Onsager's bound for 6 ions in a round harmonic trap

6 classical point ions move in three dimensions, each of charge q = 1. A pair at distance r has the energy qq′/r, and the trap gives each particle ρ²/2, where ρ is its distance from the centre. Enclose the lowest energy E₀.

Bounds are rounded outwards (lower ones down, upper ones up). Gaps come from the printed bounds.

Onsager's idea is to smear each charge over a ball of radius a. By Newton's theorem that can only lower the repulsions, and it adds the self-energy 3q²/(5a). The result is a charged fluid, whose energy is convex in its density, so it can't lie below the fluid's equilibrium.

The fluid. A layer that encloses the charge y balances at ρ³ = y, and adds (3/2)(y²)^(1/3) per unit charge, whose integral is 0.9(y⁵)^(1/3). Here y runs from 0 to 6, so ρ runs from 0 to 1.8171 and the energy is 17.830.

Smearing also raises a particle's trap energy by (3/10)qa². The two costs are least at a³ = q, when the ball has the fluid's density, and then total 0.9q²/a. So a = 1, and with the unrounded a each particle costs 0.9. Subtracting 5.400 gives E₀ ≥ 12.430.

The best of 300 numerical descents gives 12.430 ≤ E₀ ≤ 12.640. Its particles lie at these ρ:
fluid | crystal | 2a | median distance to the nearest particle
0.00–1.82 | 6 at 1.19 | 2.00 | 1.68

Overlapping balls account for 6.2% of the gap (uncertified, from unrounded values): 12 pairs within 2.00, the closest at 1.68. The rest is the smeared crystal's energy above the fluid's. Relative to the correlation energy, 5.190, by which the crystal undercuts the 17.830 of the fluid, the gap is 4.0%. Other shapes, each at its best size, do no better:
smearing | lower bound | gap
hollow spheres | 12.160 | 9.2%
Gaussian clouds | 12.247 | 7.6%

By the virial theorem the trap holds a third of E₀, so in any ground state its energy is between 4.143 and 4.214, and the root-mean-square ρ between 1.1751 and 1.1852.